Barta's bound for the Heisenberg model on a 10-site fragment of the simple cubic lattice

For 10 spins 1/2, H = Σ Sᵢ·Sⱼ over 12 bonds: 1–3, 2–3, 2–5, 3–4, 3–6, 3–8, 4–7, 5–6, 6–7, 6–9, 8–9, 9–10. Bound the lowest energy E with total Sᶻ = 1, and the step from E to the lowest energy with Sᶻ = 2.

Bounds are rounded outwards (lower ones down, upper ones up) unless marked “about”. Errors and the step's range come from the printed bounds.

Rotating the sublattice {3,5,7,9} by π about z (Marshall) makes every exchange element −1/2, so E ≥ min Hψ/ψ for any ψ > 0 on the 210 configurations with 4 spins down. By Lieb–Mattis the ground state has spin (6 − 4)/2 = 1, so E is its energy. If a counts antiparallel bonds, ψ = 1 has Hψ/ψ = 3 − a. As a is at most 12 and averages 12×2×4×6/(10×9) = 32/5, −9 ≤ E ≤ −3.400.

Take ψ = tᵃ with t = 1.29. Exchanging an antiparallel bond's spins adds −½t^(the change in a) to the diagonal energy. The worst configuration at each a:
a | configurations | down spins of the worst | Hψ/ψ
12 | 1 | {3,5,7,9} | −3 − ½(3t⁻² + t⁻³ + 3t⁻⁴ + 4t⁻⁵ + t⁻⁷) ≥ −5.320
10 | 4 | {3,4,5,9} | −2 − ½(t² + 4t⁻² + 5t⁻³) ≥ −5.199
9 | 12 | {2,4,6,9} | −1.5 − ½(t + 1 + 3t⁻¹ + 4t⁻²) ≥ −5.010
8 | 30 | {2,3,6,9} | −1 − ½(t² + t + 4 + 2t⁻¹) ≥ −5.253
7 | 49 | {4,5,6,9} | −0.5 − ½(t³ + t² + 2t + 2 + t⁻²) ≥ −4.996
6 | 52 | {1,5,6,9} | −½(t³ + 3t² + t + 1) ≥ −4.715
5 | 42 | {5,6,7,9} | 0.5 − ½(t⁷ + 2t² + t + 1) ≥ −5.282
4 | 19 | {1,2,3,8} | 1 − ½(t⁵ + 2t³ + t²) ≥ −3.765
3 | 1 | {1,8,9,10} | 1.5 − ½(t⁵ + t³ + t²) ≥ −2.192
So E ≥ −5.320. Raising t worsens the row a = 5, and lowering it a = 12. Numerically, those values of a hold 2.5% and 31% of the true state's weight.

For comparison, H is the sum of the stars of 2, 3 and 5 bonds around {3,5,7,9}, with the minima −(2 + 2)/4, −(3 + 2)/4 and −(5 + 2)/4, so E ≥ −2×1 − 1.25 − 1.75 = −5.

The eigenvector certifies −4.65609 ≤ E ≤ −4.65608. Barta's and Rayleigh's bounds, each optimized, with parameters counted after symmetry and errors relative to that upper end:
  tᵃ (1 parameter): −5.311 (14%) and −4.300 (7.6%)
  a factor per bond and site (16 parameters): −4.857 (4.3%) and −4.605 (1.1%)
  + pairs at distance 2 (28 parameters): −4.780 (2.7%) and −4.643 (0.28%)
  + all pairs (30 parameters): −4.775 (2.6%) and −4.643 (0.28%)
Rayleigh's best t is about 1.449, and at its unrounded value Barta's bound is about −9.5.

With 3 spins down, such functions give [−3.843, −3.726]. So by them alone the step lies between −3.843 + 4.643 = 0.8 and −3.726 + 4.775 = 1.049. That sector's eigenvector certifies [−3.73691, −3.73690], and the two eigenvectors narrow the difference to [0.91917, 0.91919].